A moment bootstrap for the spinless t–V model on the triangular bilayer at n = 1/2

Spinless fermions move on an infinite two-dimensional lattice with sites A and B in each cell. Each cell's bonds, with the far end's cell offset in brackets, are of two types:
  α: A–A(1,0), B–B(1,0), A–A(0,1), B–B(0,1), A–A(1,1), B–B(1,1), with t = 1, V = 2
  β (between the layers): A–B, with t = 0.5, V = 1
Each site has seven bonds.

  H = Σ_bonds [−t T_ij + V q_i q_j],

with T_ij = c†_i c_j + h.c. and q_i = n_i − ½. There are n = 1/2 fermions per site, or 1 per cell, and e is the ground-state energy per site. Which families of operators raise the lower bound on e most?

Bounds on e are rounded outwards (lower ones down, upper ones up), and a tiny safety margin can shift even round values. Gaps and percentages come from the rounded bounds.

For any operators O_a, the matrix ⟨O_a† O_b⟩ is positive semidefinite. The expectation values (moments) of a ground state averaged over the symmetries of H obey this. So the least energy of all symmetric moments that do, and that have the given density, is a lower bound, which a sum of squares certifies. Sites are named by position, so B10 is site B of cell (1,0). The equation of motion
  [c(A11), H] = −[c(A00) + c(A01) + c(A10) + c(A12) + c(A21) + c(A22)] − 0.5 c(B11) + 2 [q(A00) + q(A01) + q(A10) + q(A12) + q(A21) + q(A22)] c(A11) + q(B11) c(A11)
suggests which O to try.

Positive density matrices on single bonds, kept throughout, give e ≥ −4.8751. At that optimum the amplitudes g = ⟨c†_i c_j⟩ around a site have Σg² = 7 × 0.500² ≈ 1.750, above Pauli's limit ⟨n⟩(1 − ⟨n⟩) = 0.500 × 0.500 ≈ 0.250. Operators are taken from windows: those of radius 0 to 2, counted in bonds, around the sites A00 A01 A02 A11 A12 A22 hold 6, 24 and 54 sites. Taking as O every c_i and c†_i in the largest window gives −2.6746. With windows of radius 0, 1 and 2 this bound is −3.2167, −2.7103 and −2.6746.

Upper bounds come from trial states. Uncorrelated sites, filled at random, have energy 0. A Hartree–Fock state in a tripled cell (densities that differ by up to 0.48 on equivalent sites) gives e ≤ −1.1838. Separate strips holding 17/21 of the bonds, in matrix-product states of bond dimension 50, give e ≤ −1.0857. A gap is the distance from a lower bound to −1.1838, relative to the energy 1.1838 gained over the uncorrelated sites.

Each round now tries every remaining family and keeps the best. One-site operators fill the window of radius 2, and the others that of radius 1, which has 54 bonds. Here a pair i, j is a bond; l is two bonds from i. Adjoints are included. The 6-site ρ is the density matrix of the sites A00 B00 A01 B01 A11 B11. A ground state also has ⟨[H, O]⟩ = 0, which is tried for number-conserving O of low degree whose equation needs no new moments. Trials above a size limit were skipped. Each entry is the rise of the rounded lower bound, in percent of the distance 1.4908 from −2.6746 to the upper bound, and 0 stands for anything under 0.05.
family | new moments at first | round 1 | round 2 | round 3 | round 4
{n_i, c†_i c_j} | 175 | 72.3 | 1.6 | kept | kept
c_i c_j | 54 | 53.6 | 0 | 0 | 0
q_i c_j | 260 | 83.2 | kept | kept | kept
q_i q_j | 54 | 67.1 | 0 | 0.4 | kept
q_i c_l | 808 | 44.5 | not tried | not tried | not tried
6-site ρ | 61 | 69.2 | 0.7 | 0.2 | 0.1
⟨[H, O]⟩ = 0 | 0 | no equations | no equations | no equations | no equations
Most of what {n_i, c†_i c_j} offered in round 1 is also supplied by q_i c_j. Most of what 6-site ρ offered in round 1 is also supplied by q_i c_j.

In the ladder each row adds to those above it. The last columns are some uncertified means at one optimum. Sums and limits use their unrounded values.
added | moments | largest matrix | seconds for this solve alone | lower bound | gap | T_ij on α | q_i q_j on α | T_ij on β | q_i q_j on β | Σg² | Pauli's limit
bonds only | 5 | 2 | <0.1 | −4.8751 | 312% | 1.000 | −0.250 | 1.000 | −0.250 | 1.750 | 0.250
c_i | 30 | 54 | <0.1 | −2.6746 | 126% | 0.337 | −0.250 | 0.159 | −0.250 | 0.176 | 0.250
q_i c_j | 290 | 162 | 1 | −1.4345 | 21% | 0.289 | −0.078 | 0.153 | −0.127 | 0.131 | 0.250
{n_i, c†_i c_j} | 454 | 163 | 2 | −1.4108 | 19% | 0.291 | −0.075 | 0.156 | −0.104 | 0.133 | 0.250
q_i q_j | 617 | 217 | 4 | −1.4054 | 19% | 0.289 | −0.074 | 0.164 | −0.107 | 0.132 | 0.250
6-site ρ | 648 | 217 | 3 | −1.4033 | 19% | 0.291 | −0.073 | 0.162 | −0.102 | 0.133 | 0.250
all the others at once | 1907 | 348 | 40 | −1.3693 | 16% | 0.289 | −0.069 | 0.160 | −0.099 | 0.132 | 0.250

From the bound −1.4033 after round 4, leaving out c_i costs 0.1581; q_i c_j costs 0.1412; {n_i, c†_i c_j} costs 0.0209; q_i q_j costs 0.0043; 6-site ρ costs 0.0021.

The gap 0.1855 of the best bound splits among the terms of H by the difference of their uncertified means:
term | coefficient per site | mean in the bound | in the best trial state | part of the gap
T_ij on α bonds | −3 | 0.28930 | 0.29276 | −0.0104
q_i q_j on α bonds | 6 | −0.06864 | −0.04372 | 0.1495
T_ij on β bonds | −0.25 | 0.16040 | 0.10631 | 0.0135
q_i q_j on β bonds | 0.5 | −0.09889 | −0.03335 | 0.0328
These approximate parts add up to 0.1854.

Result: −1.3693 ≤ e ≤ −1.1838, a gap of 16%.